Bounds on the spin states of ions of spin 1/2 and 3/2 joined by a ligand at 150°

The cluster has six orbitals and eight electrons, with model parameters in eV:
- ion A: orbital d₁ at ε = −3; U = 8
- ligand L: orbitals x and y at ε = −6; U = 3, J = 0.6
- ion B: orbitals d₁, d₂ and d₃ at ε = −15; U = 8, J = 1
Each atom has Σ εᵢnᵢ + U Σ nᵢ↑nᵢ↓, plus Kanamori's (U − 5J/2)nᵢnⱼ − 2J Sᵢ·Sⱼ + J(c†ᵢ↑c†ᵢ↓cⱼ↓cⱼ↑ + h.c.) for each pair of its orbitals. The hopping −t Σσ (c†ᵢσ cⱼσ + h.c.) has t = 1.16 for A(d₁)–L(x); t = −1.16 for B(d₁)–L(x); t = 0.31 for A(d₁)–L(y) and B(d₁)–L(y).

E(S) is this finite model's lowest energy with total spin S, measured from −45 eV, the rounded minimum without hopping. Which spin is lowest, and how much of the Hilbert space does a proof need?

Bounds are rounded outwards (lower ones down, upper ones up, after a tiny safety margin that can shift even round values). Unless stated otherwise, differences and percentages come from the printed numbers.

Write n(s) for an atom with n electrons and spin s. The atomic multiplets used below are
- A: 0(0) at 0; 1(1/2) at −3; 2(0) at 2
- L: 2(1) at −10.8; 2(0) at −9.6 and −8.4; 3(1/2) at −12; 4(0) at −12
- B: 2(1) at −25; 3(3/2) at −30; 3(1/2) at −27; 4(1) at −25; 4(0) at −23

Sort the states of spin S into classes by the multiplet on each atom. If a state's parts have lengths xₖ, then ⟨H⟩ ≥ Σ fₖxₖ² − 2Σ τₖₗxₖxₗ, where fₖ is class k's atomic energy and τₖₗ, for l < k, is the norm of the hopping between two classes. So this comparison matrix's lowest eigenvalue bounds E(S) from below. H also conserves the parity of the electron count in each of {A(d₁), L(x), L(y), B(d₁)}, B(d₂) and B(d₃), so each parity sector can have its own matrix, and E(S) is at least the least of their bounds. Numerically a lowest state lies in (even, odd, odd) for S = 1 and 2. There the matrix has 12 classes for S = 1 and four classes for S = 2.

class | A L B | f | τ to earlier rows, S = 1 | τ to earlier rows, S = 2 | x² at the bound, S = 1 | true weight
1 | 1(1/2) 4(0) 3(3/2) | 0 | – | – | 0.861 | 0.897
2 | 1(1/2) 4(0) 3(1/2) | 3 | – | no such state | 0.010 | 0.00005
3 | 1(1/2) 3(1/2) 4(1) | 5 | 1.20 to 1, 1.20 to 2 | 1.20 to 1 | 0.068 | 0.050
4 | 2(0) 3(1/2) 3(3/2) | 5 | 1.20 to 1 | 1.20 to 1 | 0.051 | 0.049
5 | 1(1/2) 3(1/2) 4(0) | 7 | 1.20 to 2 | no such state | 0.0003 | <10⁻⁵
6 | 0(0) 4(0) 4(1) | 8 | 1.70 to 3 | no such state | 0.003 | 0.001
7 | 2(0) 3(1/2) 3(1/2) | 8 | 1.20 to 2 | no such state | 0.0009 | 0.00007
8 | 2(0) 4(0) 2(1) | 10 | 1.39 to 4, 0.980 to 7 | no such state | 0.001 | 0.0007
9 | 2(0) 2(1) 4(1) | 11.2 | 1.20 to 3, 0.693 to 4, 0.980 to 7 | 1.20 to 3, 1.20 to 4 | 0.002 | 0.0002
10 | 2(0) 2(0) 4(1) | 12.4 | 1.20 to 3, 0.980 to 4, 0.693 to 7 | no such state | 0.002 | 0.001
11 | 2(0) 2(1) 4(0) | 13.2 | 1.20 to 5, 1.20 to 7 | no such state | 0.00002 | <10⁻⁵
12 | 2(0) 2(0) 4(1) | 13.6 | 1.20 to 3, 0.980 to 4, 0.693 to 7 | no such state | 0.001 | 0.0008

With their entries unrounded, the matrices' lowest eigenvalues are at least −0.630 and −0.545. Next, keep all states below a cut in f. Alone they give an upper bound. Keeping their coupling to the rest, whose own block is replaced by floors from its comparison matrix, gives a lower bound. For S = 1 the cuts keep 1, 23, 46 and 74 of 105 states. The last row is a verified diagonalization, and the others took 0.2 s in all.

method | E(1) | E(2)
classes by charge alone | ≥ −0.870 | ≥ −0.549
classes by multiplet | ≥ −0.670 | ≥ −0.549
classes by multiplet and parity | ≥ −0.630 | ≥ −0.545
cut at 1 eV | [−0.630, 0.001] | [−0.545, 0.001]
cut at 6 eV | [−0.595, −0.522] | [−0.528, −0.522]
cut at 10 eV | [−0.563, −0.529] | [−0.528, −0.522]
cut at 16 eV | [−0.563, −0.562] | [−0.528, −0.527]
all states | [−0.5630, −0.5629] | [−0.5277, −0.5276]

For S = 1 the multiplet bound in the sector shown misses the last row's upper end by 0.0671 eV, or 12% of |E(1)|, which measures the gain from hopping. Making the true state's couplings between classes all negative accounts for <0.1% of the unrounded slack; that part is interference around loops of classes. The ground state is a triplet, as the same diagonalization puts the spins not shown at or above 2.12 eV, and the quintet is 35.2 to 35.4 meV higher. Given its upper bound, the rows down to classes by charge alone already exclude the other spin shown.

With every hopping scaled, the bound by multiplet and parity and a numerical eigenvector give these brackets.

factor | E(1) | E(2) | width/|E(1)|
0.25 | [−0.03626, −0.03598] | [−0.03590, −0.03581] | 0.78%
0.5 | [−0.1476, −0.1432] | [−0.1420, −0.1406] | 3.1%
1.5 | [−1.534, −1.235] | [−1.153, −1.090] | 24%
2 | [−2.850, −2.131] | [−1.912, −1.768] | 34%